Zero-range trimers of two neutrons in a spin singlet and a ¹⁸C core

Two neutrons in a spin singlet and a ¹⁸C core are at rest in the continuum, with orbital angular momentum L = 0. Units are MeV and fm, with ħ²/2m = 20.74 and 1.16. The n–¹⁸C and n–n pairs have zero-range s-wave forces, which act only while the third particle's wave number q is below Λ = 2. The scattering length is a₁ = −3, −10, −100, ∞, 50, 15 or 6 for the first, with a₂ = −18.7. Enclose the trimers' energies E = −B.

Bounds and ranges are rounded outwards (lower ends down, upper ends up), with λ and each entry of Schur's maximum rounded up. Percentage excesses come from the printed bounds.

Counting levels. Below the dimer threshold, the number of levels under −B equals the number of eigenvalues above 1 of the Skorniakov–Ter-Martirosian kernel K(q, q′) on 0 < q < Λ (Birman–Schwinger). With k = ħ²/2m, a pair ij and its spectator l have kinetic energy κp² + νq², where κ = kᵢ + kⱼ and ν = kₗ + kᵢkⱼ/κ, and d(q) is the pair's inverse scattering amplitude. Passing a particle k from a pair κ to a pair κ′ contributes w/(π sin φ) times the Legendre function Q₀(z) = artanh(1/z), where sin φ = k/√(κκ′) and w counts the exchanges:
n–¹⁸C has κ = 21.9 and ν ≈ 21.84, so d₁(q) = √(0.9972q² + 0.04566B) − 1/a₁;
n–n has κ = 41.48 and ν = 11.53, so d₂(q) = √(0.2780q² + 0.02411B) − 1/a₂;
w = 1 and sin φ ≈ 0.05297 give K₁₁ ≈ 6.009 Q₀[(21.9q² + 21.9q′² + B)/(2.32qq′)]/√(d₁(q) d₁(q′));
w = √2 and sin φ ≈ 0.6881 give K₁₂ ≈ 0.6542 Q₀[(41.48q² + 21.9q′² + B)/(41.48qq′)]/√(d₁(q) d₂(q′)).
K is symmetric, and its other blocks vanish. These decimals are rounded, and everything is calculated from the unrounded κ, ν and sin φ.

Scale invariance. At B = 1/a = 0 and without the cut-off, each block multiplies q^(is − 1/2) by 2w sinh(φs)/[s sin 2φ cosh(πs/2)], with q measured in units of √κ. At s = 0 these form the matrix [1.0019, 2.1495; 2.1495, 0], whose top eigenvalue is at most λ = 2.709. It falls to 1 at s₀ ∈ [1.11496, 1.11497], so when every a is infinite there is an Efimov tower, with energy ratios tending to exp(2π/s₀) ≈ 280. Since Q₀ is positive and falls as B grows, Schur's test rules out levels below −B if d(q) ≥ λq√(ν/κ) for all q < Λ. Take a₁ = −100. The worst q is Λ, so B ≤ max of κ(λΛ√(ν/κ) + 1/a)² − νΛ², that is of 552 and 280.

Sharper tests. A trace of K² or K⁴ below 1 also excludes levels. For two-sided bounds, K is interpolated at n Gauss points on each of about 6 panels (more at shallower depths). Analyticity bounds the error in the Hilbert–Schmidt norm by a δ ∝ 3⁻ⁿ, and no eigenvalue moves by more. For the lowest level:
test | B ≥ | B ≤ | its excess over the best lower bound | time
Schur's test | – | 552 | 13297% | <0.01 s
tr K² < 1 | – | 7.57 | 84% | 0.07 s
tr K⁴ < 1 | – | 4.71 | 14% | 0.08 s
n = 7, δ ≈ 0.068 | 1.9 | 5.9 | 43% | 0.1 s
n = 10, δ ≈ 0.0025 | 4.06 | 4.18 | 1.4% | 0.1 s
n = 14, δ ≈ 3.1×10⁻⁵ | 4.1198 | 4.1212 | 0.018% | 0.1 s
n = 19, δ ≈ 1.3×10⁻⁷ | 4.120468 | 4.120483 | 0.00036% | 0.1 s
At that level K's largest eigenvalues in size are about 1.000, −0.618, 0.189, −0.125 and 0.039; all but the 1 are slack in the traces. The leading eigenvector is 62% n–¹⁸C and 38% n–n. As the depth below threshold shrinks, the three highest eigenvalues rise (uncertified; the trace runs over all, unrounded):
depth | first | second | third | tr K²
400 | 0.0439 | 0.00021 | 1.5×10⁻⁶ | 0.002695
40 | 0.3849 | 0.0229 | 0.00177 | 0.2050
4 | 1.007 | 0.1925 | 0.0395 | 1.458
0.4 | 1.458 | 0.4792 | 0.1539 | 3.284
0.04 | 1.680 | 0.7290 | 0.3017 | 4.726
0.0004 | 1.774 | 0.9165 | 0.4768 | 5.774
4×10⁻⁶ | 1.777 | 0.9265 | 0.4944 | 5.855

The spectrum, with n = 19 (14 for the last column) and up to five levels. Depths are measured from the threshold.
a₁ | threshold B | depths of the levels | any other is shallower than
−3 | 0 | [1.302, 1.303] | 9×10⁻⁸
−10 | 0 | [3.171, 3.172] | 9×10⁻⁸
−100 | 0 | [4.120, 4.121] | 9×10⁻⁸
∞ | 0 | [4.234, 4.235]; [0.001409, 0.001410] | 9×10⁻⁸
50 | 0.008760 | [4.458, 4.459]; [0.008271, 0.008272] | 9×10⁻⁷
15 | 0.09733 | [4.942, 4.943]; [0.006609, 0.006610] | 1×10⁻⁵
6 | 0.6083 | [5.797, 5.798] | 6×10⁻⁵
At a₁ = −3, −10 and −100 the trimer is Borromean, as no pair binds.